Rabi model: which of two sectors lies lower

A doublet (σz = ±1, σ₊ = σ₋† = |↑⟩⟨↓|) couples to an untruncated oscillator a. In units of a's quantum,
H = a†a + σz + 0.4(a + a†)(σ₊ + σ₋).
E₁ is the lowest energy among the states that H connects to |0,↓⟩ (no quanta), and E₂ the same for |0,↑⟩. Enclose E₂ − E₁.

Bounds are rounded outwards (lower ones down, upper ones up), and pivots are rounded down. Gaps come from the printed numbers.

First sector. aσ₊ annihilates |0,↓⟩, and a†σ₊ and a†σ₋ alternately generate |0,↓⟩, |1,↑⟩, |2,↓⟩, |3,↑⟩, |4,↓⟩, …. In this chain d(n) = ⟨n|H|n⟩ and β(n) = ⟨n−1|H|n⟩², counting sites from 0.
|2j,↓⟩: d(2j) = 2j − 1, β(2j) = 0.16(2j).
|2j+1,↑⟩: d(2j+1) = (2j+1) + 1 = 2j + 2, β(2j+1) = 0.16(2j+1).
Thus d = −1, 2, 1, 4, 3, 6, 5, 8, … and β = 0, 0.16, 0.32, 0.48, 0.64, 0.8, 0.96, 1.12, ….

Second sector. aσ₋ annihilates |0,↑⟩, and a†σ₋ and a†σ₊ alternately generate |0,↑⟩, |1,↓⟩, |2,↑⟩, |3,↓⟩, |4,↑⟩, ….
|2j,↑⟩: d(2j) = 2j + 1, β(2j) = 0.16(2j).
|2j+1,↓⟩: d(2j+1) = (2j+1) − 1 = 2j, β(2j+1) = 0.16(2j+1).
Thus d = 1, 0, 3, 2, 5, 4, 7, 6, … and β = 0, 0.16, 0.32, 0.48, 0.64, 0.8, 0.96, 1.12, ….

In the first sector, ψ = (20, −3, 1) has Σψ² = 410 and Σdψ² = −400 + 18 + 1 = −381, and the links subtract 2(60√0.16 + 3√0.32) ≥ 51.39, so ⟨H⟩ ≤ (−381 − 51.39)/410 ≤ −1.054. For any weight q > 0, a link can lower the energy by at most qψ(n)² + (β/q)ψ(n−1)², by a completed square. So H ≥ diag R, with R(n) = d(n) − q(n) − β(n+1)/q(n+1) and q(0) = 0. In the second sector, q(2j) = 0.64(2j) and q(2j+1) = 0.64(2j+1) give
R(2j) = 2j + 1 − 0.64(2j) − 0.25 = 0.72j + 0.75,
R(2j+1) = 2j − 0.64(2j+1) − 0.25 = 0.72j − 0.89.
Beyond site 3, R(n) ≥ R(5) = 0.55 ≥ x = −0.237, so there the pivots of H − x, eliminated inwards by p(n) = d(n) − x − β(n+1)/p(n+1), are at least q(n). From q(4) = 2.56, rounding down:
p(3): 2.237 − 0.64/2.56 → 1.987
p(2): 3.237 − 0.48/1.987 → 2.995
p(1): 0.237 − 0.32/2.995 → 0.13
p(0): 1.237 − 0.16/0.13 → 0.006
All are positive, so E₂ ≥ −0.237 > −1.054 ≥ E₁.

Conversely, for E₂, ψ = (6, −20, 4, −1) has Σψ² = 453 and Σdψ² = 36 + 48 + 2 = 86, and the links subtract 2(120√0.16 + 80√0.32 + 4√0.48) ≥ 192.05, so ⟨H⟩ ≤ (86 − 192.05)/453 ≤ −0.234. For E₁, q(2j) = 0.8(2j) and q(2j+1) = 0.8(2j+1) give
R(2j) = 2j − 1 − 0.8(2j) − 0.2 = 0.4j − 1.2,
R(2j+1) = 2j + 2 − 0.8(2j+1) − 0.2 = 0.4j + 1.
Beyond site 3, R(n) ≥ R(4) = −0.4 ≥ x = −1.057, and from q(4) = 3.2:
p(3): 5.057 − 0.64/3.2 → 4.857
p(2): 2.057 − 0.48/4.857 → 1.958
p(1): 3.057 − 0.32/1.958 → 2.893
p(0): 0.057 − 0.16/2.893 → 0.001
Hence 0.817 ≤ E₂ − E₁ ≤ −0.234 + 1.057 = 0.823.

With more digits, and the two gaps' sum relative to the splitting of about 0.820:
last site kept | E₁ | E₂ | both gaps/splitting | decided | time
1 | [−1.0561, −1.0524] | [−0.37, −0.14] | 0.29 | yes | 5 ms
2 | [−1.05550, −1.05518] | [−0.2366, −0.2292] | 0.0094 | yes | 8 ms
3 | [−1.0553295, −1.0553233] | [−0.23628, −0.23544] | 0.0010 | yes | 7 ms
4 | [−1.05532837, −1.05532811] | [−0.235846, −0.235825] | 2.6e-5 | yes | 6 ms
So 0.819482 ≤ E₂ − E₁ ≤ 0.819504 from the last row, against 1 without the coupling. The last row's upper states have ⟨a†a⟩ ≈ 0.0220 and ⟨σz⟩ ≈ −0.962, against ⟨a†a⟩ ≈ 0.946 and ⟨σz⟩ ≈ −0.755 (uncertified).

With the couplings scaled by λ:
λ | E₂ − E₁
0.25 | [0.986, 0.987]
0.5 | [0.949, 0.950]
0.75 | [0.891, 0.892]
1 | [0.819, 0.820]
1.25 | [0.736, 0.737]
1.5 | [0.647, 0.648]
2 | [0.459, 0.460]